A gap from dropping squares of the density: 6 electrons in 5 orbitals of the molecule C₂H₆FNO (SMILES CNCOF)

The molecule C₂H₆FNO (SMILES CNCOF, with its heavy atoms numbered from the left). Bond lengths in Å: C1–N 1.46; N–H9 1.01. We keep 6 electrons in 5 localized RHF/6-31G orbitals, and freeze the other 36. Filled in the mean field: 1 = σ(C1–N), 2 = σ(N–H9), 3 = sp(N). Empty: 4 = σ*(C1–N), 5 = σ*(N–H9).
H = Σ h_pq E_pq + ½ Σ (pq|rs) (E_pq E_rs − δ_qr E_ps), where E_pq = a†_p↑ a_q↑ + a†_p↓ a_q↓. It is defined by these rounded integrals, in millihartree, with h_pq = h_qp and (pq|rs) = (qp|rs) = (rs|pq). Any others are small, and are set to zero.
h11 = −3512, h22 = −3537, h33 = −3203, h44 = −2419, h55 = −2446, h12 = −218, h13 = −108, h14 = 544, h15 = −16, h23 = −107, h24 = 32, h25 = −515, h34 = 18, h35 = −22, h45 = −16
(11|11) = 737, (11|22) = 476, (11|33) = 522, (11|44) = 663, (11|55) = 451, (22|22) = 759, (22|33) = 529, (22|44) = 452, (22|55) = 679, (33|33) = 696, (33|44) = 493, (33|55) = 498, (44|44) = 654, (44|55) = 429, (55|55) = 667
(12|12) = 24, (13|13) = 39, (14|14) = 169, (15|15) = 21, (23|23) = 40, (24|24) = 22, (25|25) = 172, (34|34) = 27, (35|35) = 27, (45|45) = 19
(11|12) = 26, (11|13) = 12, (11|14) = −60, (11|15) = −3, (11|23) = −13, (11|24) = −31, (11|25) = 118, (11|34) = −25, (11|35) = −19, (11|45) = 3, (22|12) = 28, (22|13) = −13, (22|14) = −124, (22|15) = 29, (22|23) = 15, (22|24) = −2, (22|25) = 49, (22|34) = 19, (22|35) = 27, (22|45) = −3, (33|12) = 5, (33|13) = 38, (33|14) = −140, (33|15) = −13, (33|23) = 37, (33|24) = 10, (33|25) = 137, (33|34) = −10, (33|35) = 10, (33|45) = 26, (44|12) = 17, (44|13) = 8, (44|14) = −23, (44|15) = −5, (44|23) = −5, (44|24) = −24, (44|25) = 115, (44|34) = −20, (44|35) = −12, (44|45) = 7, (55|12) = 16, (55|13) = −4, (55|14) = −119, (55|15) = 21, (55|23) = 9, (55|24) = 2, (55|25) = 10, (55|34) = 11, (55|35) = 21, (55|45) = 2
(12|13) = −6, (12|14) = −13, (12|15) = 18, (12|23) = −6, (12|24) = −19, (12|25) = 13, (12|34) = 1, (12|45) = −16, (13|14) = −12, (13|15) = −9, (13|23) = 9, (13|24) = 2, (13|25) = 4, (13|34) = −26, (13|35) = −1, (13|45) = 5, (14|15) = −1, (14|23) = −3, (14|24) = −5, (14|25) = −59, (14|34) = −5, (14|35) = 3, (14|45) = −7, (15|23) = −1, (15|24) = −15, (15|25) = −8, (15|34) = 4, (15|35) = 5, (15|45) = −18, (23|24) = 8, (23|25) = 12, (23|35) = 26, (23|45) = 4, (24|25) = −5, (24|34) = 4, (24|35) = 4, (24|45) = 17, (25|34) = 2, (25|35) = −5, (25|45) = 10, (34|35) = 4, (34|45) = −1, (35|45) = −1

The aim is a proved window on the lowest singlet level, with a gap that comes from an operator below H whose levels can be written down. The exact low levels and their states were computed first, by diagonalization. No proof relies on them, but they were used to pose the problem, and help to choose where to start, which bounds to try or keep and when to stop. A ket such as |22ud0⟩ is the normalized, spin-adapted configuration with those occupations n1, n2, …, where u and d are single electrons that raise and lower the running spin by ½ (Condon–Shortley phases, creators in orbital order). Numbers are shown rounded, so 0.00 need not be exactly zero, and bounds are rounded outwards. Any number whose inputs aren't all shown comes from unrounded values, and a list of the lowest or largest may stop within a tie.

Setting up
E₁ ≤ E₂ ≤ … are the levels of H on the 50 singlet configurations of 6 electrons.
Measure energies from ⟨22200|H|22200⟩ = 2h11 + 2h22 + 2h33 + (11|11) + (22|22) + (33|33) + 4(11|22) + 4(11|33) + 4(22|33) − 2(12|12) − 2(13|13) − 2(23|23) = −2·3512 − 2·3537 − 2·3203 + 737 + 759 + 696 + 4·476 + 4·522 + 4·529 − 2·24 − 2·39 − 2·40 = −12410. The mean field of |22200⟩, F_pq = h_pq + Σ_r n_r [(pq|rr) − ½(pr|rq)], has F11 = −842, F22 = −832, F33 = −484, F44 = 579, F55 = 590, F12 = −163, F13 = −78, F23 = −75 and F45 = 38, with the rest at most 1 in size.
The lowest diagonal energies:
  |22200⟩ at 0
  ⟨22ud0|H|22ud0⟩ = F44 − F33 − (33|44) + 2(34|34) = 579 + 484 − 493 + 2·27 = 624 (sp(N) → σ*(C1–N))
  ⟨22u0d|H|22u0d⟩ = F55 − F33 − (33|55) + 2(35|35) = 590 + 484 − 498 + 2·27 = 630 (sp(N) → σ*(N–H9))
  ⟨2u2d0|H|2u2d0⟩ = F44 − F22 − (22|44) + 2(24|24) = 579 + 832 − 452 + 2·22 = 1003 (σ(N–H9) → σ*(C1–N))
  |u220d⟩ at 1023

A trial state for E₁
Let ψ be the normalized lowest state in a trial space of selected configurations, with the mean μ (an upper bound), the residual r = (H − μ)ψ and the variance σ² = |r|². Select |22200⟩. Then μ = 0.0 and σ² = 72400. Adding a configuration f, with residual r and Δ = H_ff − μ, should lower μ by the second-order gain √(Δ²/4 + r²) − Δ/2 ≈ r²/Δ. Each addition cancels its share of σ², but brings new residuals.
Candidates to add:
  |20202⟩ (σ(N–H9)² → σ*(N–H9)²): r = 172, Δ = 1898, gain 15, share 41%
  |uu2dd⟩ (σ(C1–N) σ(N–H9) → σ*(C1–N) σ*(N–H9)): r = 76, Δ = 2036, gain 2.8, share 8%
  |ud2ud⟩: r = 74, Δ = 1738, gain 3.1, share 8%
  |02220⟩ (σ(C1–N)² → σ*(C1–N)²): r = 169, Δ = 1919, gain 15, share 39%
Add |20202⟩, |ud2ud⟩ and |02220⟩, the best three of these for μ. Then μ = −32.67 and σ² = 7360. Choosing by share gives μ = −31.6, σ² = 9020. If the first level is E and the second is at least β > μ, then ⟨(H − E)(H − β)⟩ ≥ 0 gives Temple's bound E ≥ μ − σ²/(β − μ), whose last term is the loss.

Dropping every square
For any occupations ν, put ρ_pp = n_p − ν_p and, for p < q, ρ_pq = E_pq + E_qp. With a and b running over these pairs, H = c + Σ u_a ρ_a + W, where W = ½ Σ (a|b) ρ_a ρ_b and u_pq = h_pq + Σ_r [ν_r (pq|rr) − ½(pr|rq)]. Any part of W with a positive definite matrix is a sum of squares and can be dropped, as in Onsager's argument.
Take ν from |22200⟩, so that u_pq = F_pq + ½ Σ_r (ν_r − 1)(pr|rq):
  u11 = −842 + ½(737 + 24 + 39 − 169 − 21) = −537
  u22 = −832 + ½(24 + 759 + 40 − 22 − 172) = −517.5
  u33 = −484 + ½(39 + 40 + 696 − 27 − 27) = −123.5
  u44 = 579 + ½(169 + 22 + 27 − 654 − 19) = 351.5
  u55 = 590 + ½(21 + 172 + 27 − 19 − 667) = 357
  u12 = −163 + ½(26 + 28 + 9 + 5 + 8) = −125
  u13 = −78 + ½(12 − 6 + 38 + 5 − 5) = −56
  u14 = 1 + ½(−60 − 19 − 26 + 23 + 18) = −31
  u23 = −75 + ½(−6 + 15 + 37 − 4 + 5) = −51.5
  u25 = 0 + ½(18 + 49 + 26 − 17 − 10) = 33
  u15 = −1.5, u24 = 0.5, u34 = 3.5, u35 = −2.5, u45 = 32.5
There W has the mean ½ Σ (pq|pq)⟨ρ_pq²⟩ = 169 + 21 + 22 + 172 + 27 + 27 = 438, so c = −438. The matrix (a|b) is positive definite, by an exact check, so W ≥ 0. That leaves the one-electron operator 1918 + Σ u_pq E_pq. Rotating the orbitals to diagonalize u turns its diagonal into −664.3, −403.3, −112.9, 322.7 and 388.3. The lowest fillings in this sector:
  22200, one singlet: 1918 − 2·664.266 − 2·403.26 − 2·112.946 = −442.9
  22110, one singlet: −442.9 + 112.9 + 322.7 = −7.3
  22101, one singlet: −442.9 + 112.9 + 388.3 = 58.3
So E₁ ≥ −443 and E₂ ≥ −8. With β = −8, E₁ ≥ −32.67 − 7360/24.7 = −331.

Keeping squares within bonds
To keep more, split the orbitals into pieces, and keep back from W some squares within single pieces. Borrow ½ε ρ_pq² for each pair across pieces, with ε the least whole number that makes the rest positive definite given Σ ρ_pp = 0. For such a pair u ρ_pq − ½ε ρ_pq² ≥ −(|u| + ε) m, where m can be n_p + n_q, 2 or 4 − n_p − n_q, and we take these for ν_p + ν_q below, at and above 2. What remains is a sum of independent pieces, whose levels add.
The pieces are (1,4), (2,5) and orbital 3. With nothing kept, ε = 0 and level 2 is β = −124, with three electrons in (1,4) and one electron in orbital 3. Each round scans a grid of multiples for each square, and a grid of changes to all of them at once. Each row is the best of one scan.
Changing these multiples of squares, with any others as they were (a negative one is borrowed):
  35(ρ14 + 0.1(ρ44 − ρ11))²: ε = 0, β = −87
  35(ρ25 − 0.1(ρ55 − ρ22))²: ε = 0, β = −82
  10(ρ11 + ρ44)²: ε = 0, β = −118
  10(ρ22 + ρ55)²: ε = 0, β = −124
  50ρ33²: ε = 0, β = −74
  25(ρ14 + 0.1(ρ44 − ρ11))², 25(ρ25 − 0.1(ρ55 − ρ22))², 25(ρ11 + ρ44)², 25(ρ22 + ρ55)² and 25ρ33²: ε = 2, β = −20
Keep 25(ρ14 + 0.1(ρ44 − ρ11))², 25(ρ25 − 0.1(ρ55 − ρ22))², 25(ρ11 + ρ44)², 25(ρ22 + ρ55)² and 25ρ33². Level 2 then has three electrons in (1,4) and one electron in orbital 3.
Changing these multiples of squares:
  20(ρ14 + 0.1(ρ44 − ρ11))²: ε = 0, β = −4
  20(ρ25 − 0.1(ρ55 − ρ22))²: ε = 0, β = −8
  10(ρ11 + ρ44)²: ε = 0, β = −13
  10(ρ22 + ρ55)²: ε = 0, β = −8
  50ρ33²: ε = 3, β = −6
  30(ρ14 + 0.1(ρ44 − ρ11))², 30(ρ25 − 0.1(ρ55 − ρ22))², 0(ρ11 + ρ44)², 0(ρ22 + ρ55)² and 0ρ33²: ε = 0, β = −34
Keep 20(ρ14 + 0.1(ρ44 − ρ11))². Level 2 then has three electrons in (1,4) and one electron in orbital 3.
Changing these multiples of squares:
  15(ρ14 + 0.1(ρ44 − ρ11))²: ε = 0, β = −12
  20(ρ25 − 0.1(ρ55 − ρ22))²: ε = 0, β = −13
  10(ρ11 + ρ44)²: ε = 0, β = −19
  10(ρ22 + ρ55)²: ε = 0, β = −17
  50ρ33²: ε = 1, β = 10
  25(ρ14 + 0.1(ρ44 − ρ11))², 30(ρ25 − 0.1(ρ55 − ρ22))², 0(ρ11 + ρ44)², 0(ρ22 + ρ55)² and 0ρ33²: ε = 0, β = −39
Keep 50ρ33². Level 2 then has three electrons in (1,4) and one electron in orbital 3. Another round finds nothing worth keeping.
Keeping 20(ρ14 + 0.1(ρ44 − ρ11))² + 25(ρ25 − 0.1(ρ55 − ρ22))² + 25(ρ11 + ρ44)² + 25(ρ22 + ρ55)² + 50ρ33², an exact check allows ε = 1. The pairs across pieces take c to −462 and the u_pp to −354, −339, −14, 318 and 323.5. Each piece's levels, for 0, 1, 2, … electrons:
  (1,4): 809; 398, 1074; singlets 37, 754, 1390 and triplet 673; 362, 1038; 737
  (2,5): 779; 388, 1055; singlets 46, 764, 1382 and triplet 663.5; 373, 1039; 748
  orbital 3: 228; 64; 0
The lowest sums that can be a singlet:
  nothing excited: −462 + 36.9 + 46 + 0 = −379.1
  three electrons in (1,4) and one electron in orbital 3: −462 + 362.42 + 46.04 + 64 = 10.5
  three electrons in (2,5) and one electron in orbital 3: −462 + 36.86 + 372.95 + 64 = 11.8
So E₁ ≥ −380 and E₂ ≥ 10. With β = 10, E₁ ≥ −32.67 − 7360/42.7 = −206.
Keeping the Coulomb terms was also tried, and gives β = −173.5 in the best try (computed), so it isn't used. Treating the lowest few configurations exactly was also tried, and gives β = 314 in the best try (computed), but the simpler bounds above are kept.

Improving the trial state for E₁
Candidates to add:
  |22020⟩: r = 0.9917·27 − 0.0853·39 = 23.45, Δ = 1591, gain 0.35, share 7%
  |22002⟩: r = 0.992·27 − 0.088·40 = 23.3, Δ = 1606, gain 0.34, share 7%
  |20220⟩: r = 0.992·22 − 0.085·24 − 0.088·19 + 0.039·17 = 19, Δ = 2504, gain 0.14, share 5%
  |ud220⟩: r = 0.085·212 + 0.992·7.1 − 0.039·59 = 22.8, Δ = 1980, gain 0.26, share 7%
  |uu2dd⟩: r = 0.992·76 − 0.039·258 − 0.088·102 − 0.085·102 = 48, Δ = 2069, gain 1.1, share 31%
  |ud202⟩ (σ(C1–N) σ(N–H9) → σ*(N–H9)²): r = 0.088·214 + 0.992·11 − 0.039·52 = 28, Δ = 1987, gain 0.39, share 11%
  |02202⟩: r = 0.992·21 − 0.088·24 − 0.085·19 + 0.039·17 = 17.8, Δ = 2539, gain 0.12, share 4%
  |00222⟩ (σ(C1–N)² σ(N–H9)² → σ*(C1–N)² σ*(N–H9)²): r = −0.088·169 − 0.085·172 − 0.039·74 = −32, Δ = 3858, gain 0.27, share 14%
Add all but |20220⟩ and |ud220⟩, the best six of these for the window. Then μ = −35.3 and σ² = 1870. So E₁ ≥ −35.3 − 1870/45.3 = −77. Choosing by gain gives μ = −35.4, σ² = 1890, E₁ ≥ −78. From here, aim for a window of at most 2 on E₁.
The largest |r| are 23 on |ud220⟩, 19 on |20220⟩ and 17 on |u2d20⟩. Totals above each cut:
  above 5: eight configurations, gain 0.91, share 89%
  above 3: 16 configurations, gain 0.97, share 97%
  above 2: 24 configurations, gain 1.0, share 99.3%
  above 0.5: 36 configurations, gain 1.0, share 99.97%
This step's goal is to bring the window on E₁ below 1.8. Of the cuts on |r| that were tried (20, 10, 5, 3 and 2), take the highest that meets the goal. Add all above 3, and then any whose new residuals are above it, which takes the trial space from 10 to 29 configurations. Then μ = −36.35 and σ² = 33.4. So E₁ ≥ −36.346 − 33.4/46.3 = −37.07.

Result
So E₁ lies in [−37.07, −36.34], a window of 0.73. Diagonalization gives E₁ = −36.363 and E₂ = 541 (computed).
Temple's loss with each β, for the states with σ² = 7360 and 33.4:
  no squares kept, β = −8: 300 and 1.2
  squares within bonds, β = 10: 170 and 0.72
  the exact E₂, β = 541: 13 and 0.058

A second case: one O–F σ bond and three lone pairs of the molecule C₂H₆FNO (SMILES CNCOF) with its C3–O–F angle at 155°

The molecule C₂H₆FNO (SMILES CNCOF, with its heavy atoms numbered from the left), with its C3–O–F angle set to 155°. Bond lengths in Å: O–F 1.42. We keep 8 electrons in 5 delocalized RHF/6-31G orbitals, named by their main parts, and freeze the other 34. Filled in the mean field: 1 = s(F) + σ(O–F), 2 = s(F) − σ(O–F) − sp(O), 3 = σ(O–F) − sp(O), 4 = p(O). Empty: 5 = σ*(O–F).
Now H has these integrals:
h11 = −5153, h22 = −4742, h33 = −4407, h44 = −4370, h55 = −4321, h12 = 243, h13 = −185, h14 = 1, h15 = 144, h23 = −97, h25 = 348, h35 = −95, h45 = 1
(11|11) = 861, (11|22) = 551, (11|33) = 504, (11|44) = 375, (11|55) = 659, (22|22) = 680, (22|33) = 601, (22|44) = 606, (22|55) = 638, (33|33) = 630, (33|44) = 599, (33|55) = 607, (44|44) = 786, (44|55) = 593, (55|55) = 737
(12|12) = 90, (13|13) = 56, (14|14) = 5, (15|15) = 94, (23|23) = 148, (24|24) = 67, (25|25) = 121, (34|34) = 39, (35|35) = 147, (45|45) = 29
(11|12) = 64, (11|13) = 9, (11|15) = −109, (11|23) = −146, (11|24) = 1, (11|25) = 86, (11|34) = −1, (11|35) = −174, (11|45) = 1, (22|12) = −47, (22|13) = 6, (22|15) = 12, (22|23) = 54, (22|25) = −82, (22|35) = 6, (33|12) = −36, (33|13) = 17, (33|15) = −3, (33|23) = 73, (33|25) = −36, (33|35) = 55, (44|12) = −96, (44|13) = 39, (44|15) = 28, (44|23) = 119, (44|24) = −1, (44|25) = −136, (44|34) = 1, (44|35) = 131, (44|45) = −1, (55|12) = −40, (55|13) = 46, (55|15) = −48, (55|23) = −27, (55|25) = −49, (55|35) = −13
(12|13) = −57, (12|15) = 22, (12|23) = −65, (12|25) = 80, (12|35) = −60, (13|15) = −50, (13|23) = 13, (13|25) = −30, (13|35) = 20, (14|24) = −15, (14|34) = −3, (14|45) = 9, (15|23) = 21, (15|25) = −28, (15|35) = 48, (23|24) = −1, (23|25) = −70, (23|34) = 1, (23|35) = 99, (23|45) = −1, (24|34) = 32, (24|35) = −1, (24|45) = −27, (25|34) = −1, (25|35) = −83, (25|45) = 1, (34|35) = 1, (34|45) = 7, (35|45) = −1

The aim is a proved window on the lowest singlet level, with a gap that comes from an operator below H whose levels can be written down. Again the exact levels and states were used to pose the problem, and help to choose where to start, which bounds to try or keep and when to stop.

Setting up
E₁ ≤ E₂ ≤ … are the levels of H on the 15 singlet configurations of 8 electrons.
Measure energies from ⟨22220|H|22220⟩ = −22253. The mean field of |22220⟩ has F11 = −1583, F22 = −851, F33 = −612, F44 = −535 and F55 = 282, with the rest at most 2 in size.
The lowest diagonal energies:
  |22220⟩ at 0
  ⟨222ud|H|222ud⟩ = F55 − F44 − (44|55) + 2(45|45) = 282 + 535 − 593 + 2·29 = 282 (p(O) → σ*)
  ⟨22u2d|H|22u2d⟩ = F55 − F33 − (33|55) + 2(35|35) = 282 + 612 − 607 + 2·147 = 581
  |2u22d⟩ at 737, |22202⟩ at 843

A trial state for E₁
Select |22220⟩. Then μ = 0.0 and σ² = 65900.
Candidates to add:
  |22022⟩: r = 147, Δ = 1021, gain 21, share 33%
  |2ud22⟩: r = 117, Δ = 1291, gain 11, share 21%
  |20222⟩: r = 121, Δ = 1373, gain 11, share 22%
  |02222⟩: r = 94, Δ = 2880, gain 3.1, share 13%
Add |22022⟩, |2ud22⟩ and |20222⟩, the best three of these for μ. Then μ = −39.9 and σ² = 15700.

Dropping every square
Take ν from |22220⟩, so that u_pq = F_pq + ½ Σ_r (ν_r − 1)(pr|rq):
  u11 = −1583 + ½(861 + 90 + 56 + 5 − 94) = −1124
  u22 = −851 + ½(90 + 680 + 148 + 67 − 121) = −419
  u33 = −612 + ½(56 + 148 + 630 + 39 − 147) = −249
  u44 = −535 + ½(5 + 67 + 39 + 786 − 29) = −101
  u55 = 282 + ½(94 + 121 + 147 + 29 − 737) = 109
  u12 = −2 + ½(64 − 47 + 13 − 15 + 28) = 19.5
  u13 = −1 + ½(9 − 65 + 17 − 3 − 48) = −46
  u15 = 0 + ½(−109 + 80 + 20 + 9 + 48) = 24
  u23 = 1 + ½(−57 + 54 + 73 + 32 + 83) = 93.5
  u25 = 0 + ½(22 − 82 + 99 − 27 + 49) = 30.5
  u35 = −1 + ½(−50 − 70 + 55 + 7 + 13) = −23.5
  u14 = 1, u24 = −0.5, u34 = 0.5, u45 = 1
There W has the mean ½ Σ (pq|pq)⟨ρ_pq²⟩ = 94 + 121 + 147 + 29 = 391, so c = −391. The rounded matrix (a|b) is positive definite, by an exact check, once 0.5 is added to each (pq|pq) with p < q. As ρ_pq² ≤ 4, this shows that W ≥ −½·0.5·4·10 = −10. That leaves the one-electron operator 3385 + Σ u_pq E_pq. Rotating the orbitals to diagonalize u turns its diagonal into −1127.6, −461.0, −206.7, −101.0 and 112.3. The lowest fillings in this sector:
  22220, one singlet: 3385 − 2·1127.6 − 2·461.0 − 2·206.7 − 2·101.0 = −407.6
  22211, one singlet: −407.6 + 101.0 + 112.3 = −194.3
  22121, one singlet: −407.6 + 206.7 + 112.3 = −88.6
So E₁ ≥ −408 and E₂ ≥ −195. With β = −195, which isn't above μ, there's no bound yet.

Keeping the Coulomb terms
For a diagonal bound, keep back C = ½κ Σ (pp|qq) ρ_pp ρ_qq − ½η Σ ρ_pp² from W, and borrow ½ε ρ_pq² for each p < q, with ε large enough that the rest is positive definite given Σ ρ_pp = 0. Since ρ_pq is at most m = 2 − |n_p + n_q − 2| in size, H is at least the diagonal B = c + Σ u_pp ρ_pp + C − Σ |u_pq| m − ½ε Σ m². Scan 21 pairs of κ and η. With β for level 2 of B, these rows have the best pair and some others:
  κ = 0 and η = 0: ε = 0.5, β = −278
  κ = 0.5 and η = 0: ε = 268.5, β = −1997
  κ = 0.8 and η = 0: ε = 1202.5, β = −9377
  κ = 1 and η = 5: ε = 27944, β = −223268
  κ = 1 and η = 10: ε = 13791, β = −110064
  κ = 1 and η = 20: ε = 6715, β = −53496
  κ = 1 and η = 40: ε = 3177, β = −25272
With κ = 0 and η = 0, an exact check allows ε = 0.5, and B is lowest in this sector for these occupations:
  22220, one singlet: −391 + 0 + 0 − 158 − 4 = −553
  22121, one singlet: −391 + 358 + 0 − 242.5 − 2.5 = −278
  22211, one singlet: −391 + 210 + 0 − 82 − 2.5 = −265.5
So E₁ ≥ −553 and E₂ ≥ −278. With β = −278, which isn't above μ, there's no bound yet.

Giving the squares back to the lowest configurations
On |22220⟩, |22u2d⟩, |222ud⟩, |2u22d⟩, |22022⟩, |22ud2⟩ and |22202⟩, B is −553, −278, −265.5, −88.5, −6, 8 and 19, whereas H_ff is 0, 581, 282, 737, 1021, 862 and 843. On the rest, B ≥ 184. Of six such sets of lowest configurations that were tried, this one best combines a wide gap with a small matrix.
Let i and j run over a model space, and on the span of the other configurations let H be at least a diagonal matrix with entries b_f > e. Completing the square in their amplitudes folds them into the effective Hamiltonian M_ij = H_ij − Σ_f H_if H_fj/(b_f − e) (Löwdin's partitioning). As H − e has no more negative eigenvalues than M − e, and M falls as e rises, level k is at least the lesser of e and M's k-th eigenvalue.
Fold into |22220⟩, |22u2d⟩, |222ud⟩, |2u22d⟩, |22022⟩, |22ud2⟩ and |22202⟩, with b_f = B_f and e = 65. This e is a round value near the best one, which was found numerically. The largest terms:
  |2u2d2⟩: couplings −1.4, −2, −114, −1, −1.4, 121, 0; H_ff = 1048, b_f − e = 132.5
  |2ud22⟩: couplings 117, 112, −2, −50, −61, 2, −45; H_ff = 1291, b_f − e = 120
  |20222⟩: couplings 121, 99, 0, 47, 148, 1.4, 67; H_ff = 1373, b_f − e = 308
  |u22d2⟩: couplings 0, 0, 85, 0, 0, −7, 1.4; H_ff = 1418, b_f − e = 891
  |u2d22⟩: couplings −68, 65, 0, −39, 37, −1, 4.2; H_ff = 1765, b_f − e = 878.5
  |ud222⟩: couplings 40, −9, 0, 140, −18, 0, 21; H_ff = 1997, b_f − e = 1068
  |02222⟩: couplings 94, 71, 0, −31, 56, 0, 5; H_ff = 2880, b_f − e = 1825
Then:
  M11 = 0 − 117²/120 − 121²/308 − 68²/878.5 − … = −174
  M22 = 581 − 112²/120 − 99²/308 − 65²/878.5 − … = 433
  M33 = 282 − 114²/132.5 − 85²/891 − 2²/120 − … = 176
  M44 = 737 − 50²/120 − 140²/1068 − 47²/308 − … = 688
  M12 = −1 − 117·112/120 − 121·99/308 + 68·65/878.5 + … = −148
M's lower triangle:
  |22220⟩: −174
  |22u2d⟩: −148, 433
  |222ud⟩: 2, −2, 176
  |2u22d⟩: 24, −102, 0.3, 688
  |22022⟩: 149, −91, −4, −183.4, 914
  |22ud2⟩: 0.1, −0.4, 257, −1, 3, 751
  |22202⟩: 46, 12, 2, 6, −17, 0.5, 811
Its lowest eigenvalues are −225, 78, 364, 687 and 812. So E₂ ≥ 65. With β = 65, E₁ ≥ −39.9 − 15700/105 = −190.
Keeping squares within bonds was also tried, and gives β = −276 (computed), so it isn't used.

Improving the trial state for E₁
Candidates to add:
  |22202⟩: r = 0.984·29 − 0.132·39 − 0.073·67 + 0.095·45 = 22.8, Δ = 883, gain 0.59, share 3%
  |u2d22⟩: r = −0.984·67.9 − 0.073·92 − 0.13·37 − 0.095·31 = −81.3, Δ = 1805, gain 3.65, share 42%
  |ud222⟩: r = 0.984·40 + 0.095·102 + 0.13·18 + 0.073·9.9 = 52, Δ = 2037, gain 1.3, share 17%
  |02222⟩: r = 0.984·94 − 0.095·81 − 0.13·56 − 0.073·90 = 71, Δ = 2920, gain 1.7, share 32%
Add |u2d22⟩, |ud222⟩ and |02222⟩, the best three of these for the window. Then μ = −46.4 and σ² = 812. So E₁ ≥ −46.4 − 812/111.4 = −53.7. From here, aim for a window of at most 2 on E₁.
The largest |r| are 22 on |22202⟩, 16 on |2u22d⟩ and 5.8 on |u222d⟩. This step's goal is to bring the window on E₁ below 1.8. Of the cuts on |r| that were tried (20 and 10), take the highest that meets the goal. Add all above 10, which takes the trial space from seven to nine configurations. Then μ = −47.25 and σ² = 53.7. So E₁ ≥ −47.252 − 53.7/112 = −47.74.

Result
So E₁ lies in [−47.74, −47.25], a window of 0.49. Diagonalization gives E₁ = −47.305 and E₂ = 216 (computed).
Temple's loss with each β, for the states with σ² = 15700 and 53.7:
  no squares kept, β = −195: no bound
  Coulomb terms, β = −278: no bound
  folding, β = 65: 150 and 0.48
  the exact E₂, β = 216: 61 and 0.20